Critical couplings of the finite-range well (1 − √r)²/r^(3/2) in two dimensions, from Birman–Schwinger traces

In the continuum in two dimensions, H = −∇² − g v(r) (ħ = 1, mass ½), with v(r) = (1 − √r)²/r^(3/2) for r < 1 and v = 0 beyond. Bound states with |m| = 1 appear at couplings g₁ < g₂ < …. Bound the first two from the sums Tₙ = Σⱼ gⱼ⁻ⁿ, then repeat for |m| = 2 and for |m| = 3.

Bounds are rounded outwards (lower ones down, upper ones up). Percentages come from the printed numbers.

At zero energy the radial function is r f, with f″ + 3f′/r = −g v f and f(0) = 1. It joins 1/r at r = 1 when the Jost function D(g) = f(1) + f′(1)/2 vanishes. In f = Σ(−g)ⁿfₙ, with f₀ = 1, the step from v fₙ to fₙ₊₁ turns r^p into r^(p+2)/((p + 2)(p + 4)). With D = Σ(−g)ⁿdₙ, so that dₙ₊₁ = ∫₀¹ r v fₙ dr/2:

v f₀ = 1/r^(3/2) − 2/r + 1/√r
f₁ = 4√r/5 − 2r/3 + 4r^(3/2)/21
d₁ = 1 − 1 + 1/3 = 1/3 ≈ 0.3333333
v f₁ = 4/(5r) − 34/(15√r) + 244/105 − 22√r/21 + 4r/21
f₂ = 4r/15 − 136r^(3/2)/315 + 61r²/210 − 88r^(5/2)/945 + 4r³/315
d₂ = 2/5 − 34/45 + 61/105 − 22/105 + 2/63 = 1/21 ≈ 0.04761905
v f₂ = 4/(15√r) − 304/315 + 179√r/126 − 209r/189 + 185r^(3/2)/378 − 16r²/135 + 4r^(5/2)/315
f₃ = 16r^(3/2)/315 − 38r²/315 + 358r^(5/2)/2835 − 209r³/2835 + 370r^(7/2)/14553 − 2r⁴/405 + 16r^(9/2)/36855
d₃ = 4/45 − 76/315 + 179/630 − 209/1134 + 185/2646 − 2/135 + 4/2835 = 157/39690 ≈ 0.003955656
v f₃ = 16/315 − 2√r/9 + 1186r/2835 − 181r^(3/2)/405 + 65302r²/218295 − 28271r^(5/2)/218295 + 20282r³/567567 − 214r^(7/2)/36855 + 16r⁴/36855
f₄ = 2r²/315 − 8r^(5/2)/405 + 1186r³/42525 − 724r^(7/2)/31185 + 32651r⁴/2619540 − 113084r^(9/2)/25540515 + 20282r⁵/19864845 − 856r^(11/2)/6081075 + r⁶/110565
d₄ = 22279/102162060 ≈ 0.0002180751
d₅ ≈ 8.613343×10⁻⁶, d₆ ≈ 2.564478×10⁻⁷

Decimals are shown rounded, and later steps use unrounded values. D is the determinant Π(1 − g/gⱼ) of a positive kernel, so T₁ = d₁, T₂ = d₁T₁ − 2d₂, and so on by Newton's identities:

T₂ = 1/9 − 2/21 = 1/63 ≈ 0.01587302
T₃ = 1/189 − 1/63 + 157/13230 = 17/13230 ≈ 0.001284958
T₄ = 17/39690 − 1/1323 + 157/119070 − 22279/25540515 = 3032/25540515 ≈ 0.0001187133
T₅ ≈ 0.00001154584, T₆ ≈ 1.149368×10⁻⁶

Positivity means Tₙ^(−1/n) < g₁ < Tₙ₋₁/Tₙ. By Bonferroni's inequalities, the first zero of D cut off at order n is a lower bound for odd n and an upper one for even n. A validated node count gives 9.8125 < g₁ < 9.8126, and brackets give each printed bound's relative error, from the middle of that interval.

n | Tₙ^(−1/n) | Tₙ₋₁/Tₙ | zero at order n
1 | 3.00 (69%) | none | 3.00 (69%)
2 | 7.93 (19%) | 21.0 (114%) | none
3 | 9.19 (6.3%) | 12.36 (26%) | 5.18 (47%)
4 | 9.58 (2.4%) | 10.83 (10%) | none
5 | 9.716 (0.98%) | 10.29 (4.9%) | 7.41 (24%)
6 | 9.770 (0.43%) | 10.05 (2.4%) | none

Four traces also define a 2×2 Ritz problem, (T₁ − gT₂)(T₃ − gT₄) = (T₂ − gT₃)², or g² − (4319490/52537)g + 39729690/52537 = 0. Its roots G₁ ≈ 10.55205 and G₂ ≈ 71.666 give g₁ ≤ 10.56, 1.4 times closer than T₃/T₄, and g₂ ≤ 71.7. Taking G₂⁻⁴ ≈ 3.79×10⁻⁸ out of T₄ raises that trace's bound from 9.58021 to g₁ ≥ 9.58097, which removes 0.33% of its error. Taking G₁⁻³ ≈ 0.00085112 out of T₃ gives g₂ ≥ 13.2, which is 28% below the node count's g₂ ≈ 18.212.

For |m| = 2, the divisor is (p + 2)(p + 6) and D = f(1) + f′(1)/4:
v f₀ = 1/r^(3/2) − 2/r + 1/√r
f₁ = 4√r/9 − 2r/5 + 4r^(3/2)/33
d₁ = 1/2 − 1/2 + 1/6 = 1/6 ≈ 0.1666667
v f₁ = 4/(9r) − 58/(45√r) + 676/495 − 106√r/165 + 4r/33
f₂ = 4r/45 − 232r^(3/2)/1485 + 169r²/1485 − 424r^(5/2)/10725 + 4r³/693
d₂ = 1/9 − 29/135 + 169/990 − 53/825 + 1/99 = 191/14850 ≈ 0.01286195
v f₂ = 4/(45√r) − 496/1485 + 17√r/33 − 13622r/32175 + 134219r^(3/2)/675675 − 11504r²/225225 + 4r^(5/2)/693
f₃ = 16r^(3/2)/1485 − 124r²/4455 + 68r^(5/2)/2145 − 1946r³/96525 + 536876r^(7/2)/70945875 − 719r⁴/450450 + 16r^(9/2)/106029
d₃ = 17461/28378350 ≈ 0.0006152930
d₄ ≈ 0.00002060564
T₂ = 1/36 − 191/7425 = 61/29700 ≈ 0.002053872
T₃ = 61/178200 − 191/89100 + 17461/9459450 = 337/7567560 ≈ 0.00004453219
T₄ ≈ 7.422031×10⁻⁶ − 0.000026416806 + 0.000102548833 − 0.000082422566 ≈ 1.131492×10⁻⁶
Then g² − 284.9516g + 9399.662 = 0, so 30.6 ≤ g₁ ≤ 38.1 and, from T₄, 35.1 ≤ g₂ ≤ 247.

For |m| = 3, the divisor is (p + 2)(p + 8) and D = f(1) + f′(1)/6:
v f₀ = 1/r^(3/2) − 2/r + 1/√r
f₁ = 4√r/13 − 2r/7 + 4r^(3/2)/45
d₁ = 1/3 − 1/3 + 1/9 = 1/9 ≈ 0.1111111
v f₁ = 4/(13r) − 82/(91√r) + 3964/4095 − 146√r/315 + 4r/45
f₂ = 4r/91 − 328r^(3/2)/4095 + 991r²/16380 − 584r^(5/2)/26775 + 4r³/1215
d₂ = 2/39 − 82/819 + 991/12285 − 146/4725 + 2/405 = 1081/184275 ≈ 0.005866233
d₃ ≈ 0.0001965570, d₄ ≈ 4.709996×10⁻⁶
T₂ = 1/81 − 2162/184275 = 113/184275 ≈ 0.0006132139
T₃ = 113/1658475 − 1081/1658475 + 1396519/2368302300 = 2843/473660460 ≈ 6.002190×10⁻⁶
T₄ ≈ 6.66909982×10⁻⁷ − 3.597255603×10⁻⁶ + 0.000021839663765 − 0.000018839982165 ≈ 6.933598×10⁻⁸
Then g² − 619.7900g + 44809.11 = 0, so 61.6 ≤ g₁ ≤ 83.6 and, from T₄, 67.2 ≤ g₂ ≤ 537.

In these two cases node counts give g₁ ≈ 33.033 and 69.721, and g₂ ≈ 47.345 and 89.902, so g₂/g₁ goes from 1.86 to 1.43 and 1.29. Bargmann's 1/T₁ now falls short of g₁ by 82% and 87%, and T₂^(−1/2) by 33% and 42%. These intervals don't order the second |m| = 1 level and the first |m| = 3 level, which the node count puts at g ≈ 18.212 and 69.721.